Proving Temple's hypothesis for ¹A₁′, ³E′ and ³A₂″ in He₃H₂⁶⁺ (trigonal bipyramid, R = 0.8 bohr)

Two electrons move in the continuum around fixed nuclei: H(1) and H(2) are the poles of a trigonal bipyramid with every edge R, and He(1), He(2) and He(3) go round its equator, where R = 0.8. In atomic units Ĥ = h₁ + h₂ + 1/r₁₂, with h = −∇²/2 − 1/r_H(1) − 1/r_H(2) − 2/r_He(1) − 2/r_He(2) − 2/r_He(3). Energies omit the nuclear repulsion, 6·2/0.8 + 3·4/0.8 + 1/1.3064 ≈ 30.765. The point group is D3h, with H(1) at (0, 0, 0.65) and He(1) at (0.46, 0, 0) and the others placed by symmetry. In each of the sectors ¹A₁′ (totally symmetric), ³E′ (transforming like x) and ³A₂″ (transforming like z), the levels are E₀ ≤ E₁ ≤ …, with each multiplet counted once. How much repulsion must a bound on E₁ keep for Temple's inequality to bound E₀?

Bounds are rounded outwards (lower ones and ρ down, upper ones up). Gaps and widths come from the printed numbers, and the gaps are rounded up.

For a normalized ψ of K symmetrized correlated Gaussians, λ = ⟨Ĥ⟩ is an upper bound and r = (Ĥ − λ)ψ is the residual. If λ < ρ ≤ E₁, then (Ĥ − E₀)(Ĥ − ρ) ≥ 0, which gives Temple's E₀ ≥ λ − ‖r‖²/(ρ − λ). Even with half its kinetic energy, h is certified to stay above −13.1. So with T the electrons' kinetic energy and any s > 0, Ĥ + c ≥ (T + s)/2 for c = 26.2 + s/2. Dividing the product by Ĥ + c discounts the residual's short wavelengths, and gives the weighted bound E₀ ≥ λ − μ(ρ + c)/(ρ − λ) for a certified μ ≥ 2⟨r|(T + s)⁻¹|r⟩. Both norms are rounded up far enough to cover the rounding of λ.

The states of h below −1.65 are counted by the eigenvalues above 1 of its Birman–Schwinger kernel. Expanding that in 1925 Sturmians, with a bound on the rest, shows that eigenvalue number 30 is at most 0.938, so there are only 29: 6×a₁′ + 6×e′ + 4×a₂″ + 3×e″ + a₂′. Gaussian orbitals |i⟩ approximate those, and 2×a₁′ + e″ + e′ more, marked °, allow for correlation. Bounds on their residuals prove h ≥ Σ eᵢ|i⟩⟨i| − 1.65(1 − P), where P projects on all 35. These are the main ones used below, with their radius about the centre of charge, their mean inverse distance from each kind of centre (which shows where they sit) and their e:

orbital | √⟨r²⟩ | ⟨1/r_H(1)⟩ | ⟨1/r_He(1)⟩ | e
1a₁′ | 0.599 | 1.42 | 1.87 | −10.625
1e′ | 0.849 | 1.09 | 1.57 | −6.711
1a₂″ | 0.932 | 1.53 | 1.17 | −6.267
2a₁′ | 1.42 | 0.87 | 0.91 | −4.435
3a₁′ | 1.4 | 1.06 | 0.88 | −3.697
2e′ | 1.5 | 0.75 | 0.90 | −3.523
3e′ | 1.9 | 0.61 | 0.72 | −3.089
2a₂″ | 2.0 | 0.70 | 0.62 | −2.974
4a₁′ | 2.7 | 0.50 | 0.52 | −2.370
3a₂″ | 2.3 | 0.54 | 0.51 | −2.025
4e′ | 2.5 | 0.51 | 0.50 | −2.013
5e′ | 2.8 | 0.45 | 0.49 | −1.979
3e″ | 2.9 | 0.46 | 0.46 | −1.927
4a₂″ | 3.5 | 0.41 | 0.38 | −1.742
7a₁′° | 1.7 | 1.05 | 1.20 | −1.068
4e″° | 1.8 | 1.01 | 1.07 | −0.596
7e′° | 1.7 | 0.91 | 1.41 | −0.586

Without repulsion a configuration has its bare energy, the sum of its e. A state with an electron outside P is only known to lie above −10.625 − 1.65 = −12.275, a ceiling on every bound from these orbitals. Bazley's projection restores part of the repulsion: by Cauchy–Schwarz, 1/r₁₂ is at least the operator that is (Q r₁₂ Q)⁻¹ on a set Q of configurations and 0 elsewhere, so that replacement lowers every level. A bound is set either by an eigenvalue of the matrix inside Q or by something left outside. Q starts from the lowest two configurations. Each later step adds the lowest one outside if that holds the bound down, and otherwise the one that gains most at that step. The first few give a certificate: with their bare energies D on a diagonal and a rounded matrix M ≥ Q r₁₂ Q, completing squares in D + M⁻¹ − x leaves as many negative ones as there are eigenvalues below x. That is done with the exact M⁻¹ and shown rounded, without terms under 0.0005, and rounding M and x can leave it a little below the table's row for the same configurations. The conclusions use each table's last row, and not these short certificates. Each table also shows how far below λ the two bounds on E₀ fall with that ρ, rounded up.

¹A₁′ has 8·9/2 (a₁′⊗a₁′) + 7·8/2 (e′⊗e′) + 4·5/2 (a₂″⊗a₂″) + 4·5/2 (e″⊗e″) + 1·2/2 (a₂′⊗a₂′) = 85 configurations. With K = 128 (79 s), λ = −19.6717972, ‖r‖² = 0.150, s = 5, c = 28.7 and μ = 4.13×10⁻⁶.

added to Q | its bare energy | ρ set by | ρ | ρ − λ | Temple gap | weighted gap
nothing |  | 1a₁′ 2a₁′ | −15.060 | 4.6117972 | 0.0326 | 0.0000123
(1a₁′)² | −10.625 − 10.625 = −21.250 | 1a₁′ 2a₁′ | −15.060 | 4.6117972 | 0.0326 | 0.0000123
1a₁′ 2a₁′ | −10.625 − 4.435 = −15.060 | 1a₁′ 3a₁′ | −14.322 | 5.3497972 | 0.0281 | 0.0000111
1a₁′ 3a₁′ | −10.625 − 3.697 = −14.322 | Q's matrix | −14.320 | 5.3517972 | 0.0281 | 0.0000111
1a₁′ 4a₁′ | −10.625 − 2.370 = −12.995 | Q's matrix | −14.292 | 5.3797972 | 0.0279 | 0.0000111
1a₁′ 7a₁′° | −10.625 − 1.068 = −11.693 | Q's matrix | −14.247 | 5.4247972 | 0.0277 | 0.0000111
1e′ 3e′ | −6.711 − 3.089 = −9.800 | Q's matrix | −14.239 | 5.4327972 | 0.0277 | 0.0000110
all 85 |  | Q's matrix | −14.206 | 5.4657972 | 0.0275 | 0.0000110

Dropping the repulsion already gives ρ > λ. For the first three, with x = −14.321:

rows of M | rows of M⁻¹, to four decimals | diagonal of D + M⁻¹ − x
0.777  −0.203  0.031 | 1.3378  0.1909  −0.0236 | −5.5912
−0.203  1.417  −0.047 | 0.1909  0.7337  0.0207 | −0.0053
0.031  −0.047  1.380 | −0.0236  0.0207  0.7259 | 0.7249

The quadratic form is about −5.591(v₁ − 0.034v₂ + 0.004v₃)² + 0.725(v₃ + 0.027v₂)² + 0.0007v₂². Outside Q nothing is below (1e′)² at −13.422, so E₁ ≥ −14.321, against the table's −14.320.

³E′ has 8·7 (a₁′⊗e′) + 7·6/2 (e′⊗e′) + 7·1 (e′⊗a₂′) + 4·4 (a₂″⊗e″) + 4·3/2 (e″⊗e″) = 106 configurations. With K = 128 (75 s), λ = −16.299897, ‖r‖² = 0.276, s = 5, c = 28.7 and μ = 2.62×10⁻⁵.

added to Q | its bare energy | ρ set by | ρ | ρ − λ | Temple gap | weighted gap
nothing |  | 1a₁′ 2e′ | −14.148 | 2.151897 | 0.129 | 0.000178
1a₁′ 1e′ | −10.625 − 6.711 = −17.336 | 1a₁′ 2e′ | −14.148 | 2.151897 | 0.129 | 0.000178
1a₁′ 2e′ | −10.625 − 3.523 = −14.148 | 1a₁′ 3e′ | −13.714 | 2.585897 | 0.107 | 0.000152
1a₁′ 3e′ | −10.625 − 3.089 = −13.714 | Q's matrix | −13.466 | 2.833897 | 0.0974 | 0.000141
1a₁′ 5e′ | −10.625 − 1.979 = −12.604 | Q's matrix | −13.450 | 2.849897 | 0.0969 | 0.000141
1a₁′ 7e′° | −10.625 − 0.586 = −11.211 | Q's matrix | −13.432 | 2.867897 | 0.0963 | 0.000140
1a₁′ 4e′ | −10.625 − 2.013 = −12.638 | Q's matrix | −13.426 | 2.873897 | 0.0961 | 0.000140
all 106 |  | Q's matrix | −13.408 | 2.891897 | 0.0955 | 0.000139

Dropping the repulsion already gives ρ > λ. For the first three, with x = −13.467:

rows of M | rows of M⁻¹, to four decimals | diagonal of D + M⁻¹ − x
1.087  −0.059  −0.182 | 0.9366  0.0331  0.0886 | −2.9324
−0.059  1.468  0.076 | 0.0331  0.6838  −0.0242 | 0.0028
−0.182  0.076  1.896 | 0.0886  −0.0242  0.5369 | 0.2899

The quadratic form is about −2.932(v₁ − 0.011v₂ − 0.030v₃)² + 0.293(v₃ − 0.079v₂)² + 0.0013v₂². Outside Q nothing is below 1a₁′ 4e′ at −12.638, so E₁ ≥ −13.467, against the table's −13.466.

³A₂″ has 8·4 (a₁′⊗a₂″) + 7·4 (e′⊗e″) = 60 configurations. With K = 128 (80 s), λ = −15.8969330, ‖r‖² = 0.118, s = 5, c = 28.7 and μ = 5.52×10⁻⁶.

added to Q | its bare energy | ρ set by | ρ | ρ − λ | Temple gap | weighted gap
nothing |  | 1a₁′ 2a₂″ | −13.599 | 2.2979330 | 0.0514 | 0.0000363
1a₁′ 1a₂″ | −10.625 − 6.267 = −16.892 | 1a₁′ 2a₂″ | −13.599 | 2.2979330 | 0.0514 | 0.0000363
1a₁′ 2a₂″ | −10.625 − 2.974 = −13.599 | Q's matrix | −13.086 | 2.8109330 | 0.0420 | 0.0000307
1a₁′ 4a₂″ | −10.625 − 1.742 = −12.367 | Q's matrix | −13.070 | 2.8269330 | 0.0418 | 0.0000306
1e′ 4e″° | −6.711 − 0.596 = −7.307 | Q's matrix | −13.067 | 2.8299330 | 0.0417 | 0.0000305
1e′ 3e″ | −6.711 − 1.927 = −8.638 | Q's matrix | −13.065 | 2.8319330 | 0.0417 | 0.0000305
1a₂″ 4a₁′ | −6.267 − 2.370 = −8.637 | Q's matrix | −13.063 | 2.8339330 | 0.0417 | 0.0000305
all 60 |  | Q's matrix | −13.056 | 2.8409330 | 0.0416 | 0.0000304

Dropping the repulsion already gives ρ > λ. For the first three, with x = −13.071:

rows of M | rows of M⁻¹, to four decimals | diagonal of D + M⁻¹ − x
1.132  −0.210  −0.081 | 0.9056  0.1049  0.0378 | −2.9154
−0.210  2.000  −0.520 | 0.1049  0.5330  0.0844 | 0.0050
−0.081  −0.520  3.383 | 0.0378  0.0844  0.3095 | 1.0135

The quadratic form is about −2.915(v₁ − 0.036v₂ − 0.013v₃)² + 1.014(v₃ + 0.085v₂)² + 0.0015v₂². Outside Q nothing is below 1a₁′ 3a₂″ at −12.650, so E₁ ≥ −13.071, against the table's −13.070.

Below, E₀ is enclosed by λ and the smallest gap. Separate Ritz calculations bound E₁ from above. The width of E₀'s enclosure is given relative to the ionization energy (the ion's ground energy, from a separate trial function, less this level's upper bound: −10.624 + 19.671 = 9.047 for ¹A₁′, −10.624 + 16.299 = 5.675 for ³E′, −10.624 + 15.896 = 5.272 for ³A₂″).

sector | leading configurations of E₀ → E₁ (uncertified) | E₀ | width | E₁ | E₁ − E₀
¹A₁′ | (1a₁′)² (99%) → 1a₁′ 2a₁′ (96%) | [−19.6718082, −19.6717972] | 0.00012% | [−14.206, −14.133] | [5.465, 5.539]
³E′ | 1a₁′ 1e′ (over 99%) → 1a₁′ 2e′ (97%) | [−16.300036, −16.299897] | 0.0024% | [−13.408, −13.376] | [2.891, 2.925]
³A₂″ | 1a₁′ 1a₂″ (over 99%) → 1a₁′ 2a₂″ (97%) | [−15.8969634, −15.8969330] | 0.00058% | [−13.056, −13.012] | [2.840, 2.885]

The second Ritz value of ψ's Gaussians, −14.105 in ¹A₁′, −13.139 in ³E′ and −12.983 in ³A₂″, is above E₁ and would be a false ρ. The lowest triplet is ³E′, as the same methods give ³A₂″ ≥ −15.8969634, ³A₁′ ≥ −14.314, ³E″ ≥ −13.317 and at least −12.487 in every other sector.